The occupation of 11a′ in triplet HOS⁺ from density matrices under an energy cap

HOS⁺ lies in the yz plane, with z pointing from O to S and H on the +y side. It has O–H = 0.99 Å, O–S = 1.55 Å and ∠HOS = 124°. Ĥ is the Coulomb Hamiltonian of 10 electrons (14 more are frozen) in 8 orbitals: 7a′² 8a′² 2a″² 9a′² 10a′¹ 3a″¹ of Hartree–Fock (ROHF) in cc-pVDZ, and the 2 virtual combinations closest to the STO-3G space. Its rounded integrals define a finite-basis problem, not the continuum one. Energies are in mEh, with totals counted from E(ROHF) = −472.606 Eh. The spin-averaged Fock levels are 7a′ −1244 (57% on S), 8a′ −999 (50% on O), 2a″ −893, 9a′ −893, 10a′ −517 (92% on S), 3a″ −497 (86% on S), 11a′ 36 (56% on S) and 12a′ 267 (56% on H). Percentages are uncertified weights of orbitals on atoms and, below, of vectors in excitations i → a of the ROHF determinant (only the largest are listed).

ψ is the lowest of 768 ³A″ states (in Cs), and A is the occupation of 11a′, the number of electrons in that orbital. Operators are projected on these states. Enclose ⟨A⟩ in ψ by semidefinite programs over the 616 elements of the spin-averaged one- and two-electron density matrices, given the electron number N, the spin S and an upper bound U on the energy. Only the mean of S² is imposed, which is weaker than working in the state of largest S_z. Bounds are rounded outwards. Widths are taken from the printed bounds; other table entries, intermediate steps and diagnostics use unrounded values.

The one-electron matrix of A has the rounded eigenvalues 0 (×7), 1. Filling the unrounded ones from either end with 6 up spins and 4 down spins gives A₋ = 0 ≤ A ≤ A₊ = 2. Every state has ⟨O†O⟩ ≥ 0 for O ~ aa (D), a†a† (Q) and a†a (G), and ⟨O†O + OO†⟩ ≥ 0 for aaa (T1). For O ~ a†a that keep its spin and spatial symmetry, the eigenstate ψ also obeys 16 Brillouin equations ⟨[Ĥ, O]⟩ = 0 (B) and, being the lowest, stability, ⟨[O†, [Ĥ, O]]⟩ ≥ 0 (St). So ⟨A⟩ lies between the extremes of A over all density matrices that pass these tests and have ⟨Ĥ⟩ ≤ U; no gap is needed. With U = −49.07, from full CI, verified dual solutions give these intervals, whose widths are in units of 0.0294, the distance from ROHF's 0 to the uncertified true 0.0294:
conditions | largest block | seconds | energy ≥ | ⟨A⟩ | width
D and occupations ≤ 2 | 24 | 0.73 | −6177 | [A₋, A₊] | 68
DQ | 24 | 1.4 | −679 | [A₋, 1.96] | 67
DQG | 40 | 3.2 | −64 | [0.00, 0.13] | 4.4
DQG + B | 40 | 3.3 | −64 | [0.00, 0.13] | 4.4
DQG + T1 | 94 | 11 | −58.1 | [0.008, 0.096] | 3.0
DQG + T1 + B | 94 | 11 | −58.1 | [0.008, 0.095] | 3.0

B removes under 3% of the DQG width. It cannot raise the energy bound, since the relaxed set is closed under orbital rotations. T1 takes the distance from that bound to U from 14.93 to 9.03, for which a square-root law predicts a width of 0.13×√(9.03/14.93) ≈ 0.10; it is 0.088. Keeping occupations between 0 and 2, DQG + B gives [0.00, 0.15] without D, [A₋, 0.40] without Q and [A₋, 1.91] without G.

On states of this N and S, with the squares O†O sorted by O's spin, the DQG certificates read, with rounded multipliers, A − 0.00 ⪰ 0.000595(U − Ĥ) + squares, whose mean in ψ includes 44% from singlet G, 39% from triplet G and 7.5% from singlet Q; and 0.13 − A ⪰ 0.00437(U − Ĥ) + squares, whose mean in ψ includes 51% from singlet G, 20% from singlet Q and 17% from triplet G. DQG's extreme one-electron density matrices (uncertified) differ most in:
element | of A | at the minimum | in ψ | at the maximum
11a′ | 1 | 0.005 | 0.029 | 0.126
8a′–11a′ | 0 | 0.008 | 0.037 | 0.065
9a′ | 0 | 1.988 | 1.972 | 1.940
2a″–3a″ | 0 | 0.051 | 0.068 | 0.094
The minimum has |⟨[Ĥ, O]⟩| = 28 for the rotation of 8a′ into 11a′, and a violated doublet T1 condition, led by a(7a′) a(8a′) a(12a′). The maximum has |⟨[Ĥ, O]⟩| = 30 for the rotation of 8a′ into 11a′, and a violated doublet T1 condition, led by a(10a′) a(10a′) a(11a′).

Looser caps give these intervals, beside the extremes over genuine states under the same cap:
cap U | all ³A″ states (uncertified) | DQG | DQG + B | DQG + B + St
none | – | [A₋, A₊] | [A₋, A₊] | [A₋, 1.96]
0 (ROHF) | [0.00, 0.21] | [A₋, 0.32] | [A₋, 0.32] | [A₋, 0.32]
−46.9 (CISD) | [0.015, 0.050] | [0.00, 0.14] | [0.00, 0.14] | [0.00, 0.14]
−49.07 (full CI) | [0.0284, 0.0305] | [0.00, 0.13] | [0.00, 0.13] | [0.00, 0.13]